Raising a lower bound with batches of operators: 5 electrons in 6 orbitals of H₂B···H···C≡CH with H1 1.39 Å from B and 1.28 Å from C5

The reacting complex H₂B···H···C≡CH, with H1 1.39 Å from B and 1.28 Å from C5, in a straight line. Bond lengths in Å: B–H3 1.16. We keep 5 electrons in 6 localized ROHF/6-31G* orbitals of the doublet, and freeze the other 16. Filled in the mean field: 1 = σ(B–H1–C5), 2 = σ(B–H3). Half filled: 3 = sp(B) − sp(C5). Empty: 4 = p(B), 5 = σ*(B–H3), 6 = σ*(B–H1–C5).

Let a_p and b_p remove an up and a down electron from orbital p, and E_pq = a_p†a_q + b_p†b_q. Then H = Σ h_pq E_pq + ½ Σ (pq|rs) (E_pq E_rs − δ_qr E_ps) is defined by these rounded integrals, with h_pq = h_qp and (pq|rs) = (qp|rs) = (rs|pq). Any others are set to zero. That can drop small repulsion integrals, apart from their mean field, which we add to h. With that and the rounding, this H is only a model of the active space. Energies are in millihartree.
h11 = −2184, h22 = −2066, h33 = −1786, h44 = −1623, h55 = −1234, h66 = −1275, h12 = −52, h13 = −115, h15 = −19, h16 = 131, h23 = −58, h25 = −76, h26 = −44, h35 = −33, h36 = −17, h56 = −45
(11|11) = 595, (11|22) = 246, (11|33) = 450, (11|44) = 289, (11|55) = 256, (11|66) = 578, (22|22) = 640, (22|33) = 329, (22|44) = 412, (22|55) = 589, (22|66) = 301, (33|33) = 457, (33|44) = 373, (33|55) = 342, (33|66) = 468, (44|44) = 481, (44|55) = 415, (44|66) = 346, (55|55) = 590, (55|66) = 313, (66|66) = 632
(12|12) = 4, (13|13) = 113, (14|14) = 8, (15|15) = 5, (16|16) = 121, (23|23) = 22, (24|24) = 37, (25|25) = 134, (26|26) = 11, (34|34) = 28, (35|35) = 24, (36|36) = 94, (45|45) = 28, (46|46) = 15, (56|56) = 11
(11|13) = −46, (11|16) = −75, (11|23) = 35, (11|25) = 35, (11|26) = 6, (11|35) = −10, (11|36) = −90, (11|56) = 12, (22|13) = 69, (22|15) = 13, (22|23) = −30, (22|25) = −46, (22|26) = 11, (22|35) = 37, (22|36) = 80, (22|56) = 9, (33|12) = 9, (33|13) = 30, (33|16) = −11, (33|23) = 30, (33|25) = 54, (33|26) = 14, (33|35) = −9, (33|36) = 6, (33|56) = 4, (44|12) = 10, (44|13) = 83, (44|16) = −6, (44|23) = 8, (44|25) = 71, (44|26) = 15, (44|35) = −5, (44|36) = 85, (44|56) = −4, (55|13) = 74, (55|15) = 8, (55|23) = −29, (55|25) = −55, (55|26) = 7, (55|35) = 26, (55|36) = 83, (66|12) = 7, (66|13) = 12, (66|16) = −116, (66|23) = 33, (66|25) = 50, (66|26) = 9, (66|35) = −11, (66|36) = −55, (66|56) = 9
(12|13) = 12, (12|16) = −5, (12|23) = 7, (12|25) = 8, (12|26) = 5, (12|35) = 4, (12|36) = 7, (13|15) = −5, (13|16) = −49, (13|23) = 4, (13|25) = 19, (13|26) = 10, (13|36) = 78, (13|56) = −4, (14|24) = 8, (14|34) = 14, (14|45) = 5, (14|46) = 8, (15|16) = 4, (15|25) = −6, (15|35) = 10, (15|56) = 5, (16|23) = −4, (16|36) = 6, (23|25) = 25, (23|26) = 12, (23|35) = 5, (23|36) = −4, (23|56) = 8, (24|34) = 15, (24|45) = 28, (24|46) = 13, (25|26) = 8, (25|35) = −23, (25|36) = 21, (25|56) = −4, (26|35) = 9, (26|36) = 8, (26|56) = 7, (34|45) = 10, (34|46) = 19, (35|56) = 13, (36|56) = −7, (45|46) = 9

E₀ is the lowest energy of this finite-basis H for 5 electrons with total spin 1/2. ⟨H⟩ is linear in the moments γ_pq = ⟨E_pq⟩ and Γ(pq|rs) = ⟨E_pq E_rs⟩ − δ_qr γ_ps, the spin-free one- and two-electron reduced density matrices (RDMs). As H is real, we can take the state to be real, with γ_pq = γ_qp and Γ(pq|rs) = Γ(rs|pq) = Γ(qp|sr). Minimizing ⟨H⟩ over all values of the moments that meet a chosen set of necessary conditions is a semidefinite program, and gives a lower bound (the variational 2-RDM method, or bootstrap).

Our operators are the excitations E_pq, the triplet excitations M_pq = √6 b_p†a_q, the singlet pairs S_pq = b_q a_p + b_p a_q, the triplet pairs T_pq = √6 a_q a_p, the hole pairs S† and T†, and c_p = √2 a_p and c†. The square roots only clear fractions. Averaging a state over all directions of its spin leaves γ and Γ unchanged, so we always do so, for trial states too. Then γ and Γ determine the averages of our operators' products.

The N-representability conditions that we impose are:
- Sum rules, two for the number of electrons and one for the total spin: Σ γ_pp = 5, Σ_r Γ(pq|rr) = 4γ_pq and Σ Γ(pq|qp) = −4.
- Box bounds: 0 ≤ γ_pp ≤ 2, 0 ≤ Γ(pp|qq) ≤ 4, and any other γ is within ±1 and Γ within ±2.
- ⟨A†A⟩ ≥ 0 for each single operator A above.
- The square O†O has ⟨O†O⟩ ≥ 0 for every real combination O of the operators in a chosen basis, so that their moment matrix ⟨A†B⟩ is positive semidefinite. It has a block for each type of operator, and the constant 1 counts as type E. Complete blocks give the P (S, T), Q (S†, T†) and G (E, M) conditions.

This H is small enough to diagonalize, so we do that first. To make a trial state, we take the main kets of the exact lowest state, and optimize and round their amplitudes. This trial state, which we don't normalize, gives an upper bound. In its kets, pq creates the singlet pair a_p†b_q† + a_q†b_p†, pp creates a_p†b_p†, and a lone p creates a_p†.
ψ = 100|11 22 3⟩ − 8|11 55 3⟩ + 7|22 36 1⟩ − 6|22 66 3⟩ + 3|11 44 2⟩ − 3|11 44 3⟩ + 3|16 22 3⟩ − 3|22 33 6⟩ + 2|11 33 5⟩ − 2|11 55 2⟩ − 2|22 33 1⟩ + |11 56 2⟩ + |12 44 3⟩ + |22 44 1⟩ + |25 33 1⟩ + |26 33 1⟩
Its energy is U ≈ −6683.749, and its correlation energy, counted from its first ket, is 32. The orbitals hold 1.98, 1.98, 1.00, 0.00, 0.01 and 0.02 electrons, each rounded separately. By the gap we mean U minus the lower bound, and by a gain or loss a rise or fall of the lower bound. We also solve with complete blocks beforehand, and use that bound and E₀ to judge our progress and decide when to stop.

We start from 61 operators, and add 21 by a quick search that, after each solve, takes the candidate with the highest estimated gain per operator. That gives this basis:
Complete blocks: c, c†
Block E: 1, E11, E13, E14, E16, E22, E23, E25, E33, E34, E36, E43, E44, E52, E54, E55, E61, E65, E66
Block M: all but M13, M14, M15, M21, M24, M31, M32, M36, M41, M42, M45, M46, M53, M54, M56, M62 and M64
Block S: all but S13, S14, S24 and S45
Block S†: S11†, S16†, S22†, S25†, S33†, S34†, S44†, S55†, S66†
Block T: T16, T25, T34
Block T†: T16†, T25†, T34†
The bound is then −6842.2.

For a large molecule, one solve for each operator is too slow, so here we add batches of up to 8. A candidate is an operator or small group that would give its block a negative eigenvalue at the minimizer, and its square is that of the lowest eigenvector. In each round we shortlist up to 80 candidates, by cheap estimates that use ψ. Choices are made before rounding, and ties or very near ties are broken arbitrarily. Gains, losses and computed bounds follow from the rounded gaps, so a very small gain or loss shows as zero. Moments, matrix entries, weights and other diagnostics are each rounded from unrounded values, so they can disagree in the last digits, or show as zero when small. Numbers are computed in floating point unless they are called proved. Proved bounds are rounded outwards, and the windows between them come from the printed numbers, as do percentages. By the minimizer we mean the optimal moments, taken near their analytic centre if they aren't unique.

If a square averages to −v at the minimizer, forcing it up to zero should raise the bound by about kv²/2, where k is its stiffness. A new operator often gains more than that, since it allows other squares too. One extra solve gives the stiffness of every square: 1/k = gᵀ(∇²Φ)⁻¹g, where g is the gradient of that average with respect to the independent moments, and Φ = −μ Σ log det is the interior-point solver's barrier, summed over the blocks and scalar inequalities, at the central path's point with μ = gap/200.

Candidates can overlap, if they push the minimizer the same way. With C_ij = g_iᵀ(∇²Φ)⁻¹g_j, the overlap of two is C_ij/√(C_ii C_jj), and a batch's joint estimate is the maximum of w·v − wᵀCw/2 over weights w ≥ 0. We fill batches in several ways: by violation per operator, by estimate per operator, by whatever adds most to the joint estimate per operator, and by estimate within each of the two most promising blocks, if that gives a full batch that is new. To offset the factors √6, we divide the violations in blocks M, T and T† by 3 before comparing them. We then solve again for each batch and keep the best. The gains of single candidates and pairs are shown only for comparison, and the pairs are mostly those with the lowest and highest overlaps.

The dual solution is a certificate: it writes ⟨H⟩ as the bound plus nonnegative terms, such as weighted squares. A term's slack is its value in ψ, so the slacks add up to the gap and show where the bound, or ψ, falls short. In a tight certificate, an operator's square can therefore have a large weight only if the operator nearly annihilates ψ. A certificate's split into squares isn't unique, so squares that we quote in different places can come from different splits.

Round 1. The gap is 158.5.
Slack in each block or other part of the certificate, leaving out any that rounds to zero: box bounds 40, single operators 1, E 21, M 45, S 48, S† 2, c† 2.
Terms with most slack, taking at most one from each block: the square of S36 − 0.89 S23 − 0.55 S26 − 0.49 S25 + … with weight 19 has 32; the square of M16 − 0.31 M66 − 0.31 M33 + 0.17 M25 + … with weight 129 has 22; 8.0(2 + Γ(12|35)) has 16.
The candidates in any of the batches:
add | lowest eigenvector of the enlarged matrix | eigenvalue −v | eigenvector's square in ψ | k | kv²/2 | gain
E12 | 0.7 E12 − 0.6 E36 − 0.3 E44 + 0.1 E33 + … | −2.2 | 0.06 | 19 | 46 | 24.3
E15 | 0.7 E15 + 0.5 E36 − 0.3 E33 + 0.2 E22 + … | −2.5 | 0.01 | 8.2 | 26 | 22.0
E21 | 0.7 E21 + 0.4 E23 − 0.3 E25 − 0.3 E44 + … | −1.6 | 0.03 | 15 | 19 | 28.1
E21, E35 | 0.7 E21 + 0.6 E35 + 0.2 E23 − 0.2 E44 + … | −2.6 | 0.02 | 25 | 85 | 49.8
E24 | 0.7 E24 + 0.6 E14 + 0.2 E34 + 0.1 E43 + … | −0.50 | 0.017 | 54 | 6.8 | 9.1
E26 | 0.7 E26 + 0.7 E13 − 0.1 E44 + 0.1 E33 + … | −2.0 | 0.02 | 26 | 52 | 21.0
E31 | 0.8 E65 − 0.6 E31 − 0.1 E36 + 0.1 E16 + … | −1.6 | 0.36 | 25 | 32 | 44.1
E56 | 0.7 E56 − 0.7 E13 + 0.07 E16 − 0.07 E52 + … | −1.9 | 0.03 | 22 | 40 | 16.2
M36 | 0.7 M36 − 0.7 M12 + 0.07 M52 + 0.07 M44 + … | −2.0 | 0.08 | 23 | 46 | 22.5
S13 | 0.7 S25 + 0.6 S13 − 0.3 S35 + 0.2 S44 + … | −1.9 | 0.41 | 0.55 | 1.0 | 20.0
S14 | 0.7 S34 + 0.6 S14 + 0.4 S46 | −0.11 | 0.002 | 180 | 1.1 | 3.9
S13† | 0.7 S13† + 0.7 S25† + 0.08 S44† − 0.05 S33† + … | −2.0 | 0.03 | 0.41 | 0.8 | 13.5
S15† | 0.6 S15† + 0.6 S22† + 0.4 S25† + 0.3 S11† + … | −0.10 | 0.023 | 150 | 0.8 | 4.7
S23† | 0.7 S23† + 0.7 S11† + 0.2 S33† + 0.03 S66† + … | −1.0 | 0.01 | 26 | 13 | 9.6
S36† | 0.7 S11† − 0.5 S22† − 0.4 S36† + 0.2 S33† + … | −0.21 | 0.13 | 200 | 4.4 | 8.3
T12 | T25 − 0.3 T12 + 0.2 T16 | −0.42 | 0.39 | 17 | 1.5 | 4.7
T13 | 0.9 T25 + 0.5 T13 − 0.09 T16 | −1.1 | 0.72 | 0.54 | 0.3 | 0.5
T23 | 0.8 T16 − 0.6 T23 + … | −2.9 | 1.1 | 7.1 | 30 | 11.8
T26 | 0.7 T25 + 0.6 T16 − 0.4 T26 | −0.033 | 0.013 | 160 | 0.1 | 0.7
T35 | 0.7 T16 − 0.7 T35 | −3.9 | 0.02 | 5.5 | 42 | 14.3
T36 | 0.7 T16 + 0.7 T36 + … | −0.080 | 0.022 | 320 | 1.0 | 2.0
T45 | 0.8 T45 + 0.6 T34 | −0.23 | 0.001 | 5.3 | 0.1 | 0.5
T56 | 0.7 T56 − 0.7 T16 − 0.04 T25 | −0.34 | 0.008 | 14 | 0.8 | 1.0
T23† | 0.7 T23† − 0.7 T16† + … | −3.9 | 0.02 | 6.5 | 49 | 12.6
Some pairs of them:
one | other | overlap | gain from both
E24 | E26 | −0.06 | 29.3
S13 | S13† | 0.99 | 28.2
S13† | T13 | −0.99 | 29.3
T23 | T23† | 0.99 | 12.7
The batches:
filled by | candidates | sum of estimates | joint estimate | gain
most violated | E15; E12; E26; S13†; E56; S13; E21; E31 | 216.8 | 118 | 130.6
highest estimates | E26; T23†; M36; E12; E21, E35; T35; E56 | 360 | 186 | 97.8
best joint estimate | E26; T35; E21, E35; S14; S23†; S15†; S36† | 198.3 | 219 | 101.9
block E only | E26; E12; E21, E35; E56; E31; E15; E24 | 287.8 | 185 | 125.6
block T only | T35; T23; T12; T36; T56; T13; T45; T26 | 75.8 | 78 | 38.6
We keep E12, E15, E21, E26, E31, E56, S13 and S13†.

Round 2. The gap is 27.90.
Slack by part: single operators 1.4, E 10.6, M 6.1, S 8.8, S† 0.9, T 0.1.
Terms with most slack: the square of E36 + 0.89 E13 − 0.66 E16 + 0.63 + … with weight 122 has 7; the square of S36 + 0.79 S55 + 0.68 S35 + 0.63 S16 + … with weight 51 has 3.9.
The candidates in any of the batches:
add | eigenvector | −v | in ψ | k | kv²/2 | gain
E24 | 0.7 E24 + 0.6 E14 + 0.3 E34 + 0.2 E54 + … | −0.048 | 0.0034 | 420 | 0.48 | 1.19
E32 | 0.7 E26 + 0.4 E25 − 0.4 E16 + 0.2 E32 + … | −0.027 | 0.030 | 2100 | 0.77 | 1.65
E35 | 0.7 E35 − 0.3 E11 + 0.3 E22 + 0.3 E12 + … | −0.048 | 0.014 | 290 | 0.33 | 1.81
E63 | 0.7 E13 + 0.5 E25 − 0.2 E23 + 0.2 E63 + … | −0.047 | 0.027 | 840 | 0.93 | 4.83
M13 | 0.7 M13 − 0.4 M44 + 0.4 M26 + 0.2 M12 + … | −0.048 | 0.021 | 180 | 0.21 | 0.55
M21 | 0.6 M21 + 0.5 M12 + 0.4 M23 − 0.4 M44 + … | −0.043 | 0.034 | 140 | 0.13 | 0.59
M31 | 0.9 M16 + 0.3 M11 + 0.2 M26 + 0.1 M31 + … | −0.042 | 0.033 | 1600 | 1.4 | 4.05
M32 | 0.7 M26 + 0.6 M25 − 0.3 M44 − 0.1 M32 + … | −0.046 | 0.047 | 580 | 0.61 | 1.30
M36 | 0.8 M36 + 0.5 M16 − 0.4 M66 − 0.09 M26 + … | −0.026 | 0.018 | 1400 | 0.47 | 1.35
M53 | 0.7 M25 − 0.5 M26 − 0.3 M55 + 0.08 M53 + … | −0.016 | 0.024 | 2400 | 0.31 | 0.85
M56 | 0.6 M35 + 0.5 M56 − 0.3 M44 + 0.3 M65 + … | −0.028 | 0.028 | 500 | 0.20 | 0.55
M62 | 0.6 M23 + 0.5 M35 − 0.4 M44 − 0.06 M62 + … | −0.016 | 0.037 | 2000 | 0.26 | 0.58
S14 | 0.8 S34 + 0.5 S14 + 0.2 S46 | −0.029 | 0.0015 | 820 | 0.34 | 0.84
S24 | 0.7 S46 + 0.6 S34 + 0.5 S24 | −0.016 | 0.0001 | 990 | 0.13 | 0.32
S23† | 0.7 S23† + 0.5 S11† + 0.3 S25† + 0.3 S13† + … | −0.033 | 0.0051 | 510 | 0.28 | 0.75
S35† | 0.9 S22† − 0.3 S11† + 0.2 S35† − 0.1 S25† + … | −0.036 | 0.027 | 890 | 0.58 | 1.13
S36† | 0.7 S22† − 0.5 S11† + 0.4 S13† + 0.3 S36† + … | −0.11 | 0.053 | 480 | 2.9 | 6.35
Some pairs of them:
one | other | overlap | gain from both
E24 | M21 | 0.55 | 1.69
E24 | S23† | −0.02 | 1.78
M21 | S23† | −0.19 | 1.51
M32 | S36† | 0.58 | 7.39
The batches:
filled by | candidates | sum of estimates | joint estimate | gain
most violated | S36†; E24; E35; E63; S35†; S23†; S14; E32 | 6.61 | 5.4 | 14.30
highest estimates | S36†; M31; E63; E32; M32; S35†; M36; E24 | 8.14 | 5.9 | 15.12
best joint estimate | S36†; M31; E63; E24; S35†; S23†; S14; S24 | 7.04 | 6.6 | 15.06
block M only | M31; M32; M36; M53; M62; M13; M56; M21 | 3.59 | 3.1 | 9.69
We keep E24, E32, E63, M31, M32, M36, S35† and S36†. To see why E13 and E63 go together, note that E13|22 36 1⟩ = −E63|11 22 3⟩ and E13|16 22 3⟩ = −E63|11 22 3⟩. In ψ, |22 36 1⟩, |16 22 3⟩ and |11 22 3⟩ have amplitudes 7, 3 and 100, so they cancel in E13 + 0.1 E63. Its square averages to 0.0050 in ψ, against 0.016 for E13 alone.

Round 3. The gap is 12.78.
Slack by part: single operators 0.2, E 3.8, M 4.2, S 3.3, S† 1.1, T 0.2.
Terms with most slack: the square of E13 + 0.93 E36 + 0.72 E25 − 0.33 E11 + … with weight 79 has 1.6; the square of S44 − 0.76 S16 + 0.58 S56 + 0.4 S66 + … with weight 36 has 1.4.
The candidates in any of the batches:
add | eigenvector | −v | in ψ | k | kv²/2 | gain
E35 | 0.8 E35 + 0.4 E12 − 0.2 E26 + 0.2 E22 + … | −0.023 | 0.010 | 850 | 0.22 | 1.08
E41 | 0.8 E24 + 0.5 E14 + 0.4 E34 + 0.04 E41 + … | −0.0038 | 0.0063 | 19000 | 0.14 | 0.19
E42 | 0.8 E24 + 0.5 E14 + 0.4 E34 + 0.07 E42 + … | −0.010 | 0.0049 | 12000 | 0.60 | 0.62
E46 | 0.7 E24 − 0.4 E46 + 0.4 E34 + 0.3 E14 + … | −0.00073 | 0.0054 | 20000 | 0.01 | 0.02
E51 | 0.5 E25 + 0.4 E23 − 0.4 E55 − 0.016 E51 + … | −0.00036 | 0.0047 | 26000 | <0.01 | 0.04
E53 | 0.6 E25 + 0.5 E16 − 0.4 E23 − 0.08 E53 + … | −0.0062 | 0.0085 | 5400 | 0.10 | 0.51
E62 | 0.5 E25 + 0.5 E13 + 0.5 E36 + 0.04 E62 + … | −0.0026 | 0.010 | 52000 | 0.18 | 0.36
E64 | 0.8 E24 + 0.5 E64 + 0.3 E54 − 0.2 E14 + … | −0.014 | 0.0026 | 1900 | 0.19 | 0.25
M13 | 0.7 M13 − 0.4 M44 + 0.3 M26 + 0.2 M22 + … | −0.034 | 0.010 | 300 | 0.17 | 0.41
M53 | 0.9 M25 − 0.3 M23 − 0.2 M26 + 0.06 M53 + … | −0.0089 | 0.010 | 9400 | 0.37 | 0.55
S14 | 0.8 S34 + 0.5 S14 + 0.3 S46 | −0.015 | 0.0014 | 1300 | 0.15 | 0.31
S45 | 0.7 S45 + 0.7 S34 + 0.3 S46 | −0.010 | 0.0005 | 720 | 0.04 | 0.07
S12† | 0.6 S12† + 0.5 S22† + 0.5 S11† + 0.3 S33† + … | −0.010 | 0.0086 | 800 | 0.04 | 0.12
S23† | 0.7 S23† + 0.5 S11† + 0.4 S25† − 0.3 S22† + … | −0.017 | 0.0056 | 1400 | 0.20 | 0.43
Some pairs of them:
one | other | overlap | gain from both
E41 | E42 | 0.58 | 0.81
E51 | E53 | 0.09 | 0.58
E53 | S45 | −0.47 | 0.75
M13 | S14 | 0.72 | 0.50
The batches:
filled by | candidates | sum of estimates | joint estimate | gain
most violated | E35; S23†; S14; E64; M13; S45; E42; S12† | 1.61 | 1.4 | 2.49
highest estimates | E42; M53; E35; S23†; M13; E62; E64; S14 | 2.08 | 2.1 | 3.18
best joint estimate | E42; M53; E62; E35; S23†; E64; S45; E53 | 1.90 | 2.3 | 3.22
block E only | E42; E35; E62; E64; E41; E53; E46; E51 | 1.44 | 1.4 | 3.06
We keep E35, E42, E53, E62, E64, M53, S45 and S23†. The new certificate has E42 in the square of E24 + 0.65 E14 + 0.45 E34 + 0.09 E42 + …, with weight 31, and its cross terms with E42 supply 3.5 of the coefficient 16 of Γ(14|24) in ⟨H⟩.

Round 4. The gap is 9.56.
Terms with most slack: the square of E13 + 0.99 E36 − 0.56 E66 − 0.55 E11 + … with weight 100 has 1.4; the square of M11 − 0.92 M16 + 0.61 M66 + 0.34 M36 + … with weight 24 has 1.2; the square of S44 − 0.41 S16 + 0.34 S55 + 0.32 S56 + … with weight 48 has 0.9.
The off-diagonal moments that lower the minimizer's energy most, relative to ψ, are Γ(13|36) = −0.130 (−0.105 in ψ; coefficient 156 in ⟨H⟩, counting every term with this moment), Γ(16|16) = −0.143 (−0.117 in ψ; coefficient 121 in ⟨H⟩) and γ13 = 0.032 (0.022 in ψ; coefficient −230 in ⟨H⟩).
The candidates in any of the batches:
add | eigenvector | −v | in ψ | k | kv²/2 | gain
E41 | 0.7 E24 + 0.5 E14 + 0.4 E34 + 0.04 E41 + … | −0.0029 | 0.0056 | 25000 | 0.11 | 0.13
E45, E46 | 0.7 E46 − 0.4 E64 + 0.4 E45 − 0.3 E54 + … | −0.010 | 0.010 | 2100 | 0.11 | 0.25
E46 | 0.8 E46 − 0.5 E64 − 0.3 E24 − 0.3 E54 + … | −0.0052 | 0.010 | 3400 | 0.05 | 0.10
M13 | 0.6 M13 + 0.5 M22 + 0.4 M25 − 0.3 M44 + … | −0.019 | 0.0087 | 600 | 0.11 | 0.23
M15 | 0.7 M11 − 0.6 M15 + 0.2 M16 − 0.1 M55 + … | −0.015 | 0.016 | 390 | 0.04 | 0.09
S14 | 0.8 S34 + 0.5 S14 + 0.4 S46 + 0.3 S45 | −0.0084 | 0.0012 | 1900 | 0.07 | 0.18
S24 | 0.7 S34 + 0.6 S46 + 0.3 S24 + 0.2 S45 | −0.0023 | 0.00023 | 4300 | 0.01 | 0.05
S12† | 0.7 S22† + 0.4 S12† + 0.4 S11† − 0.2 S16† + … | −0.0020 | 0.0079 | 2200 | <0.01 | 0.01
S15† | 0.7 S11† + 0.6 S15† + 0.3 S33† − 0.3 S23† + … | −0.0073 | 0.0079 | 910 | 0.02 | 0.06
S56† | 0.9 S22† + 0.4 S11† + 0.2 S23† + 0.03 S56† + … | −0.0018 | 0.0089 | 15000 | 0.02 | 0.08
T15 | 0.9 T25 − 0.4 T16 − 0.3 T15 | −0.0028 | 0.0063 | 8900 | 0.03 | 0.14
T56 | 0.9 T16 − 0.5 T56 + … | −0.0052 | 0.012 | 2300 | 0.03 | 0.05
Some pairs of them:
one | other | overlap | gain from both
M15 | S15† | 0.88 | 0.12
M15 | T56 | 0.61 | 0.10
S24 | S12† | −0.03 | 0.06
S24 | S56† | −0.18 | 0.15
The batches:
filled by | candidates | sum of estimates | joint estimate | gain
most violated | S14; S15†; M13; E46; M15; E41; S24; S12† | 0.41 | 0.29 | 0.66
highest estimates | M13; E41; S14; E45, E46; M15; T15; T56 | 0.50 | 0.35 | 0.86
best joint estimate | M13; E41; M15; S56†; E45, E46; T15; S24 | 0.43 | 0.40 | 0.87
We keep E41, E45, E46, M13, M15, S24, S56† and T15.

With 32 operators added, the bound is −6692.44 and the gap is 8.69. We stop here, because little is left to gain in this way.

To judge what completing one block would gain, we can add up kv²/2 over the negative eigenvectors that it would have at the last minimizer:
block | lowest eigenvalue | Σ kv²/2 | gain
E | −0.00057 | 0.01 | 0.07
M | −0.011 | 0.05 | 0.11
S | −0.0050 | 0.06 | 0.11
S† | −0.0071 | 0.04 | 0.09
T | −0.0037 | 0.04 | 0.11
T† | 0.0071 | 0 | 0.00
Completing every block, which gives all of P, Q and G, would leave a gap of 8.23. Adding the T1 and T2 conditions as well, ⟨O†O + OO†⟩ ≥ 0 for every cubic O, would leave 1.881.

The sum-of-squares certificate for the conditions that we chose, rounded to rational numbers and verified in exact arithmetic, proves E₀ ≥ −6692.44. These are some of its main squares:
weight | operator | slack
324 | E25 + 0.09 E52 − 0.08 E55 + 0.22 + … | 0.4
232 | M16 − 0.09 M66 − 0.08 M33 − 0.07 M61 + … | 0.7
118 | E22 + 0.92 E55 − 0.62 E11 − 0.77 + … | 0.7
91 | E13 + 0.83 E36 − 0.3 E66 + 0.53 + … | 0.8
72 | S22† + 0.2 S13† + 0.09 S55† + 0.07 S11† + … | 0.4
52 | M25 + 0.45 M22 + 0.23 M55 − 0.18 M44 + … | 0.3
Note that E25|11 55 3⟩ = E52|11 22 3⟩. These kets have amplitudes −8 and 100 in ψ, so they cancel in E25 + 0.08 E52. Its square averages to 0.0014 in ψ, against 0.014 for E25 alone.
Note that M16|22 66 3⟩ = −M61|11 22 3⟩. These kets have amplitudes −6 and 100 in ψ, so they cancel in M16 − 0.06 M61. Its square averages to 0.018 in ψ, against 0.038 for M16 alone.
The sum E22 + E55 counts the electrons in σ(B–H3) and σ*(B–H3) together, and that number fluctuates much less than its parts: its variance is 0.0056 in ψ, against 0.032 for E22 alone.

With the trial state, we have proved −6692.44 ≤ E₀ ≤ −6683.74, a window of 8.70, or 27% of ψ's correlation energy. Our earlier diagonalization gave E₀ ≈ −6684.94, so the lower bound is off by 7.50 and the upper by 1.20.